The vorticity at which a superconducting disc nucleates in a non-uniform field

The linearized Ginzburg–Landau operator H = (−i∇ − A)² acts on the continuum disc r < 1, with ∂ψ/∂r = −2ψ at r = 1. The field is B = 10 + 8r², so A_φ = 5r + 2r³. Which angular factor e^(imφ) has the lowest level E, and what is E?

Bounds are rounded outwards (lower ones down, upper ones up). Gaps come from the printed numbers.

The enclosed flux is Φ = 5r² + 2r⁴ quanta, and sector m has the potential (m − Φ)²/r². Since 0 ≤ Φ ≤ 7, any m < 0 or m > 7 has a higher potential everywhere than the nearer of those two, and can't be lowest. Put x = r² and write the radial function as r^|m| f(x). For f > 0 obeying the boundary conditions, a sector's lowest level lies within the range of Hf/f (Barta). When its numerator and denominator are expanded in x^j(1 − x)^(n − j), with n the larger degree, Hf/f is a weighted mean of the ratios of their coefficients. Numerical solutions suggest separating the sectors at 11.5.

m = 0: Hf = −4x f″ − 4f′ + (25x + 20x² + 4x³)f, with f′(1) = −f(1).
  f = 44 − 123x + 155x² − 111x³ + 49x⁴ − 13x⁵ + 2x⁶, f′ = −123 + 310x − 333x² + 196x³ − 65x⁴ + 12x⁵,
  Hf/f = (492 − 1380x + 1801x² − 1545x³ + 1133x⁴ − 663x⁵ + 211x⁶ − 14x⁷ − 12x⁸ + 8x⁹)/(44 − 123x + 155x² − 111x³ + 49x⁴ − 13x⁵ + 2x⁶).
The ratios are 492/44 ≈ 11.18, 3048/273 ≈ 11.16, 8473/755 ≈ 11.22, 13750/1226 ≈ 11.22, 14396/1294 ≈ 11.13, 10254/926 ≈ 11.07, 5072/453 ≈ 11.20, 1689/148 ≈ 11.41, 331/30 ≈ 11.03, 31/3 ≈ 10.33, all below 11.5.

m = 1: Hf = −4x f″ − 8f′ − (10 − 21x − 20x² − 4x³)f, with f′(1) = −(3/2)f(1).
  f = 85 − 229x + 276x² − 182x³ + 66x⁴ − 10x⁵, f′ = −229 + 552x − 546x² + 264x³ − 50x⁴,
  Hf/f = (982 − 2549x + 2867x² − 1904x³ + 1322x⁴ − 1050x⁵ + 382x⁶ + 64x⁷ − 40x⁸)/(85 − 229x + 276x² − 182x³ + 66x⁴ − 10x⁵).
The ratios are 982/85 ≈ 11.55, 5307/451 ≈ 11.77, 12520/1053 ≈ 11.89, 16761/1425 ≈ 11.76, 14332/1231 ≈ 11.64, 8315/699 ≈ 11.90, 3096/257 ≈ 12.05, 661/57 ≈ 11.60, 74/6 ≈ 12.33, all above 11.5.

m = 2: Hf = −4x f″ − 12f′ − (20 − 17x − 20x² − 4x³)f, with f′(1) = −2f(1).
  f = 89 − 235x + 278x² − 181x³ + 65x⁴ − 10x⁵, f′ = −235 + 556x − 543x² + 260x³ − 50x⁴,
  Hf/f = (1040 − 2683x + 3085x² − 2238x³ + 1643x⁴ − 1203x⁵ + 406x⁶ + 60x⁷ − 40x⁸)/(89 − 235x + 278x² − 181x³ + 65x⁴ − 10x⁵).
The ratios are 1040/89 ≈ 11.69, 5637/477 ≈ 11.82, 13424/1125 ≈ 11.93, 18169/1536 ≈ 11.83, 15623/1335 ≈ 11.70, 9024/759 ≈ 11.89, 3327/277 ≈ 12.01, 694/60 ≈ 11.57, 70/6 ≈ 11.67, all above 11.5.

m = 3: Hf = −4x f″ − 16f′ − (30 − 13x − 20x² − 4x³)f, with f′(1) = −(5/2)f(1).
  f = 32 − 84x + 99x² − 65x³ + 24x⁴ − 4x⁵, f′ = −84 + 198x − 195x² + 96x³ − 20x⁴,
  Hf/f = (384 − 1024x + 1258x² − 1003x³ + 719x⁴ − 472x⁵ + 168x⁶ + 16x⁷ − 16x⁸)/(32 − 84x + 99x² − 65x³ + 24x⁴ − 4x⁵).
The ratios are 384/32 ≈ 12.00, 2048/172 ≈ 11.91, 4842/407 ≈ 11.90, 6545/557 ≈ 11.75, 5614/484 ≈ 11.60, 3198/274 ≈ 11.67, 1154/99 ≈ 11.66, 249/21 ≈ 11.86, 30/2 ≈ 15.00, all above 11.5.

m = 4: Hf = −4x f″ − 20f′ − (40 − 9x − 20x² − 4x³)f, with f′(1) = −3f(1).
  f = 19 − 49x + 54x² − 31x³ + 9x⁴ − x⁵, f′ = −49 + 108x − 93x² + 36x³ − 5x⁴,
  Hf/f = (220 − 461x + 383x² − 330x³ + 425x⁴ − 283x⁵ + 47x⁶ + 16x⁷ − 4x⁸)/(19 − 49x + 54x² − 31x³ + 9x⁴ − x⁵).
The ratios are 220/19 ≈ 11.58, 1299/103 ≈ 12.61, 3316/243 ≈ 13.65, 4607/328 ≈ 14.05, 3785/279 ≈ 13.57, 1962/154 ≈ 12.74, 672/54 ≈ 12.44, 142/11 ≈ 12.91, 13/1 ≈ 13.00, all above 11.5.

m = 5: Hf = −4x f″ − 24f′ − (50 − 5x − 20x² − 4x³)f, with f′(1) = −(7/2)f(1).
  f = 46 − 120x + 129x² − 67x³ + 14x⁴, f′ = −120 + 258x − 201x² + 56x³,
  Hf/f = (580 − 994x + 302x² − 237x³ + 1065x⁴ − 754x⁵ + 12x⁶ + 56x⁷)/(46 − 120x + 129x² − 67x³ + 14x⁴).
The ratios are 580/46 ≈ 12.61, 3066/202 ≈ 15.18, 6518/375 ≈ 17.38, 6663/388 ≈ 17.17, 3557/246 ≈ 14.46, 1309/96 ≈ 13.64, 357/21 ≈ 17.00, 30/2 ≈ 15.00, all above 11.5.

m = 6: Hf = −4x f″ − 28f′ − (60 − x − 20x² − 4x³)f, with f′(1) = −4f(1).
  f = 27 − 71x + 76x² − 39x³ + 8x⁴, f′ = −71 + 152x − 117x² + 32x³,
  Hf/f = (368 − 577x + 121x² − 176x³ + 717x⁴ − 468x⁵ + 4x⁶ + 32x⁷)/(27 − 71x + 76x² − 39x³ + 8x⁴).
The ratios are 368/27 ≈ 13.63, 1999/118 ≈ 16.94, 4387/217 ≈ 20.22, 4654/221 ≈ 21.06, 2563/137 ≈ 18.71, 910/52 ≈ 17.50, 234/11 ≈ 21.27, 21/1 ≈ 21.00, all above 11.5.

m = 7: Hf = −4x f″ − 32f′ − (70 + 3x − 20x² − 4x³)f, with f′(1) = −(9/2)f(1).
  f = 61 − 158x + 164x² − 81x³ + 16x⁴, f′ = −158 + 328x − 243x² + 64x³,
  Hf/f = (786 − 931x − 66x² − 554x³ + 1771x⁴ − 1012x⁵ − 4x⁶ + 64x⁷)/(61 − 158x + 164x² − 81x³ + 16x⁴).
The ratios are 786/61 ≈ 12.89, 4571/269 ≈ 16.99, 10854/497 ≈ 21.84, 12661/504 ≈ 25.12, 7785/307 ≈ 25.36, 2858/113 ≈ 25.29, 655/23 ≈ 28.48, 54/2 ≈ 27.00, all above 11.5.

So the ground state has m = 0. Polynomials fitted to flatten Hf/f about the numerical energies, checked exactly, for it and for m = 1, which lies about 0.575 higher:
degree | E ≥ | E ≤ | m = 1 level ≥ | ≤ | E's gap/splitting | seconds
3 | 8.6 | 14.8 | 7.3 | 14.3 | 11 | 0.01
4 | 10.72 | 11.54 | 11.1 | 12.2 | 1.4 | 0.01
6 | 11.172 | 11.188 | 11.749 | 11.760 | 0.028 | 0.02
8 | 11.17920 | 11.17952 | 11.75402 | 11.75418 | 5.6e-4 | 0.03
11 | 11.17935825 | 11.17935877 | 11.75409857 | 11.75409875 | 9.0e-7 | 0.04

The candidate sectors' lowest levels are about 11.179 (m = 0), 11.754 (m = 1), 11.811 (m = 2), 12.023 (m = 3), 13.112 (m = 4), 15.558 (m = 5), 19.634 (m = 6) and 25.500 (m = 7).

The lowest sector as B is scaled:
factor | m | lower | upper
0.3 | 0 | 3.7796 | 3.7797
0.55 | 0 | 6.1767 | 6.1768
0.85 | 0 | 9.5350 | 9.5351
1 | 0 | 11.1793 | 11.1794
1.1 | 0 | 12.2493 | 12.2494